How a potential on H polarizes the rest of phosphaethyne

Phosphaethyne, HCP, is linear, in the order H–C–P along z. It has C–H = 1.08 Å and C–P = 1.54 Å. Ĥ is the Coulomb Hamiltonian of 10 electrons (12 more are frozen) in 9 orbitals: 5σ² 6σ² 7σ² 2π⁴ of Hartree–Fock (RHF) in cc-pVDZ, and the 4 virtual combinations closest to the STO-3G space. Its rounded integrals define a finite-basis problem, not the continuum one. Energies are in Eh, with totals counted from E(RHF) = −379.127 Eh. The Fock levels are 5σ −0.966 (52% on C), 6σ −0.725 (48% on C), 7σ −0.489 (79% on P), 2π −0.380 (51% on C), 3π 0.210 (51% on P), 8σ 0.475 (40% on C) and 9σ 0.814 (43% on C). Percentages are uncertified weights of orbitals on atoms and, below, of vectors in excitations i → a of the RHF determinant (only the largest are listed).

ψ is the lowest of 1436 ¹A₁ states (in C₂v), with energy E₀. Let O_b be the number of valence electrons on atom b, in Löwdin-orthogonalized projections of the valence STO-3G functions. Adding −εO_a to Ĥ, where a is H, changes ⟨O_b⟩ by εR_b to first order. Bound R_b, first when b is P. Bounds are rounded outwards. Widths are taken from the printed bounds; other table entries, intermediate steps and diagnostics use unrounded values.

As an exception, the self-response's ratio to the uncoupled one comes from the printed numbers. Its range is rounded outwards.

R_b = 2⟨f|K⁻¹|g⟩, where K = Ĥ − E₀, and f and g are the parts of O_aψ and O_bψ orthogonal to ψ. An untimed diagonalization, then verified, supplies ψ and the gap in K ⪰ Δ for each symmetry in which f has a part:
symmetry | states | lowest state | Δ | f consists of | ‖f‖ | ‖g‖ | ⟨f, g⟩
¹A₁ | 1435 | 96% 2π → 3π | 0.296 | 38% 6σ → 8σ and 27% 6σ → 9σ | 0.6394 | 0.9017 | −0.0477

For any x and y, with residuals r = f − Kx and s = g − Ky, J = ⟨f, y⟩ + ⟨x, s⟩ is off by ⟨r|K⁻¹|s⟩. As ‖2K⁻¹ − 1/Δ‖ ≤ 1/Δ, R_b lies in 2J + (⟨r, s⟩ ± ‖r‖‖s‖)/Δ (Barnsley–Robinson). With x = y = 0 this is (−0.04772 ± 0.6394×0.9017)/0.296 ≈ [−2.11, 1.79]. Taking x = f/ω, with f's mean excitation energy ω = 1.03, and y likewise, gives −0.1950 + (−0.01231 ± 0.1308×0.3786)/0.296 ≈ [−0.41, −0.06]. Later rows make J stationary in larger spaces: the span of O_cψ over all atoms c, or excitations of the determinant. Widths are relative to the uncertified R_b = −0.229.
x and y | dimension | ms | 2J | centre shift | ± | R_b | relative width | R_a
x = y = 0 | 0 | 6 | 0 | −0.161 | 1.948 | [−2.11, 1.79] | 1700% | [0.00, 2.77]
x ∝ f, y ∝ g | 1 | 11 | −0.195 | −0.042 | 0.167 | [−0.41, −0.06] | 153% | [0.79, 0.92]
span of all O_cψ | 2 | 10 | −0.195 | −0.075 | 0.162 | [−0.44, −0.10] | 148% | [0.80, 0.92]
singles | 8 | 21 | −0.196 | −0.009 | 1.059 | [−1.27, 0.86] | 930% | [0.68, 1.72]
up to doubles | 77 | 21 | −0.204 | 0.013 | 1.01 | [−1.21, 0.82] | 886% | [0.69, 1.67]
up to triples | 297 | 21 | −0.231 | 0.023 | 0.146 | [−0.36, −0.06] | 131% | [0.82, 0.93]
up to quadruples | 750 | 46 | −0.232 | 0.03 | 0.12 | [−0.33, −0.08] | 109% | [0.823, 0.909]
up to quintuples | 1162 | 90 | −0.22957 | 0.00226 | 0.00431 | [−0.2317, −0.2229] | 3.8% | [0.8312, 0.8341]

2J is no bound off the diagonal: it is too high in the row 'x ∝ f, y ∝ g' and too low in 'up to triples'. The 2 vectors made from the correlated ψ give an interval 6.0 times narrower than the 77 excitations of the determinant.

For all atoms, beside the uncertified sum over uncoupled RHF orbitals:
b | bonds from H | ⟨f, g⟩ | uncoupled | x ∝ f, y ∝ g | span of all O_cψ | up to quintuples | first of all the trial spaces to fix the sign
H | 0 | 0.4089 | 0.739 | [0.79, 0.92] | [0.80, 0.92] | [0.8312, 0.8341] | x ∝ f, y ∝ g
C | 1 | −0.3611 | −0.709 | [−0.77, −0.47] | [−0.74, −0.44] | [−0.611, −0.600] | x ∝ f, y ∝ g
P | 2 | −0.0477 | −0.030 | [−0.41, −0.06] | [−0.44, −0.10] | [−0.2317, −0.2229] | x ∝ f, y ∝ g

Alternation of the sign with the number of bonds provably fails at P. By the best bounds on R_a, the self-response is 1.12 to 1.13 times the uncoupled one.